Temple and Schur bounds for Cr₅ as a four-armed star

All 5 sites are Cr³⁺ (s = 3/2). H = Σ J Sᵢ·Sⱼ over 4 bonds (model values, cm⁻¹):
J = 11 on 1–2, 1–5
J = 10 on 1–3, 1–4
Bound E(S), the lowest energy of total spin S, and find the ground state's spin.

Bounds are rounded outwards (lower ones down, upper ones up), and the squared elements w and the terms of Schur's sum are rounded up. Errors and differences come from the printed numbers.

With S(…) summing spins, H is H₀ = 10 S₁·S(2,3,4,5) plus V = S₁·S₂ + S₁·S₅. If S(2,5), S(2,4,5) and S(2,3,4,5) have spins a, b and c, H₀ has Kambe's levels ε = −5 c(c+1) + 5 S(S+1) − 18.75. Piece by piece,
  S₁·S(2,5) ≥ −(3/2)×(3 + 1) = −6
So V ≥ −6.

By Weyl, a sector's nth level is at least its nth ε − 6; ρ is this bound for n = 2. Its first Kambe state has ⟨H⟩ = η ≥ E, where each bond of V adds J × projection factors × the dot product of the groups it joins. V's squared elements w to other states follow from 6j symbols, and only nonzero ones are listed. Temple gives E ≥ η − Σw/(ρ − η) if η < ρ. The Schur complement gives E ≥ L if L < ρ and Σ w/(ε − 6 − L) ≤ η − L.

S = 9/2, 20 multiplets: (a, b, c) = (3, 9/2, 6) at ε = −105, (2, 7/2, 5) at −45, (3, 7/2, 5) at −45, (3, 9/2, 5) at −45, …
  η = −105 + 1×(1/4)×(−21/2) + 1×(1/4)×(−21/2) = −110.25, and ρ = −51.
  To (3, 7/2, 5) at −45: w = (1 + 1)²×117/352 < 1.33
  To (3, 9/2, 5) at −45: w = (1 + 1)²×117/704 < 0.6648
  Temple: E ≥ −110.25 − 1.9948/59.25 ≥ −110.2837.
  Schur: L = −110.2837 works, as 1.33/59.2837 + 0.6648/59.2837 ≤ 0.02244 + 0.01122 = 0.03366 ≤ 0.0337.

S = 7/2, 30 multiplets: (a, b, c) = (2, 7/2, 5) at ε = −90, (3, 7/2, 5) at −90, (3, 9/2, 5) at −90, (1, 5/2, 4) at −40, …
  η = −90 + 1×(1/5)×(−9) + 1×(1/5)×(−9) = −93.6. The lowest ε is degenerate, so Weyl's E ≥ −96 stands.

Diagonalization certifies −110.281666 ≤ E(9/2) ≤ −110.281665. Errors from that upper end, relative to η − E ≈ −110.25 + 110.281665 = 0.031665, with Schur and Ritz keeping the lowest Kambe states exactly:
  Weyl: ≥ −111 (2269%)
  Temple: ≥ −110.2837 (6.4%)
  1 state: ≥ −110.2837 (6.4%), ≤ −110.25 (100%)
  4 states: ≥ −110.281667 (<0.01%), ≤ −110.281639 (0.082%)
Second-order perturbation theory, −110.25 − 1.33/60 − 0.6648/60 ≈ −110.2832, is too low by 4.8% of η − E.

For other spins Weyl gives E(5/2) ≥ −81 from (1, 5/2, 4), E(3/2) ≥ −66 from (0, 3/2, 3), E(11/2) ≥ −56 from (3, 9/2, 6), and no less for the rest. So S = 9/2 is lowest, by between −96 + 110.281665 = 14.281665 and −93.6 + 110.281666 = 16.681666 cm⁻¹.